A two-dimensional donor in a quarter disc with a Robin wall: Temple and Lehmann bounds

In effective atomic units, H = −½∇² − 1/r acts in the 2D continuum region r < 5, 0 < φ < π/2, with ∂ψ/∂r = −½ψ at r = 5 and ψ = 0 on the flat part of the boundary. Enclose E, the lowest level with the angular factor sin 2φ. Levels are counted within that sector.

Bounds, including intermediate ones, are rounded outwards (lower ones down, upper ones up). Gaps and percentages come from the printed numbers.

If E < ρ ≤ E₂, the second level, then (H − E)(H − ρ) ≥ 0. That gives Temple's E ≥ ⟨H⟩ − variance/(ρ − ⟨H⟩) whenever ⟨H⟩ < ρ. A polynomial with one node whose local energy Hψ/ψ is proved to exceed 0.601 shows that E₂ does too. Rounding down, take ρ = 0.6.

The angular factor is an eigenfunction of the angular Laplacian with eigenvalue −4. Put r = 5x and write the radial function as r² f(x). On 0 < x < 1,
  Hf = [−x f″ − 5f′ − 10f]/(50x).
The measure is x⁵ dx, and f needs f′(1) = −(9/2)f(1). The first three basis functions are
  f₁ = 11 − 9x,  Hf₁ = −(13/10)/x + 9/5
  f₂ = 13x − 11x²,  Hf₂ = −(13/10)/x + 1/25 + (11/5)x
  f₃ = 15x² − 13x³,  Hf₃ = −18/5 + (123/50)x + (13/5)x²
i, j | ⟨fᵢ, fⱼ⟩ | ⟨fᵢ, Hfⱼ⟩ | ⟨Hfᵢ, Hfⱼ⟩
1, 1 | 337/168 | 53/700 | 53/2000
1, 2 | 47/28 | 79/840 | 9481/210000
2, 2 | 521/360 | 829/6300 | 16543/210000
1, 3 | 517/360 | 57/560 | 101/1750
2, 3 | 19/15 | 3797/25200 | 65411/630000
3, 3 | 149/132 | 493/2750 | 60269/420000

Alone, f₁ has ⟨H⟩ = 318/8425 ≈ 0.0377 and variance 0.01179. Subtracting 0.01179/0.5623 ≈ 0.0210 gives E ≥ 0.0167.
The 2×2 secular equation 37375ε² − 25280ε + 489 = 0 has roots 0.019931 and 0.65646 (rounded up), so E ≤ 0.019931. Lehmann's vector, which maximizes the Temple bound, is near
  f = 2f₁ − f₂ = 22 − 31x + 11x²,
  Hf = −(13/10)/x + 89/25 − (11/5)x,
with ⟨H⟩ = 734/34735 ≈ 0.021131 and variance 0.001072. Subtracting 0.001072/0.5789 ≈ 0.001852 gives E ≥ 0.01927.
The 3×3 secular equation ε³ − 2.39261ε² + 1.11389ε − 0.0207851 ≈ 0 has roots 0.019468, 0.60326 and 1.7699 (rounded up), so E ≤ 0.019468. Lehmann's vector is near
  f = 23f₁ − 23f₂ + 7f₃ = 253 − 506x + 358x² − 91x³,
  Hf = 382/25 − (1669/50)x + (91/5)x²,
with ⟨H⟩ ≈ 0.0199306 and variance 2.751e-4. Subtracting 2.751e-4/0.5801 ≈ 0.0004742 gives E ≥ 0.019456.

More polynomials close the gap, which is given relative to Δ = E₂ − E ≈ 0.582:
functions | Ritz upper | Temple with Ritz's vector | Lehmann lower | gap/Δ | seconds
1 | 0.038 | 0.016 | 0.016 | 0.038 | 0.001
2 | 0.01994 | 0.01850 | 0.01935 | 0.0010 | 0.002
3 | 0.019468 | 0.019445 | 0.019456 | 2.1e-5 | 0.003
4 | 0.019463968 | 0.019463885 | 0.019463936 | 5.5e-8 | 0.004

At ρ = 0.6, raising the lower bound from 0.019456 to 0.019463936 closes 66% of the 3-function gap.

Local-energy bounds on the same level with ∂ψ/∂r = −σψ at r = 5:
σ | lower | upper
0 | −0.08001 | −0.07999
0.2 | −0.03046 | −0.03045
2 | 0.10792 | 0.10793
∞ (ψ = 0) | 0.16896 | 0.16897
The level crosses zero between σ = 0.2 and 2.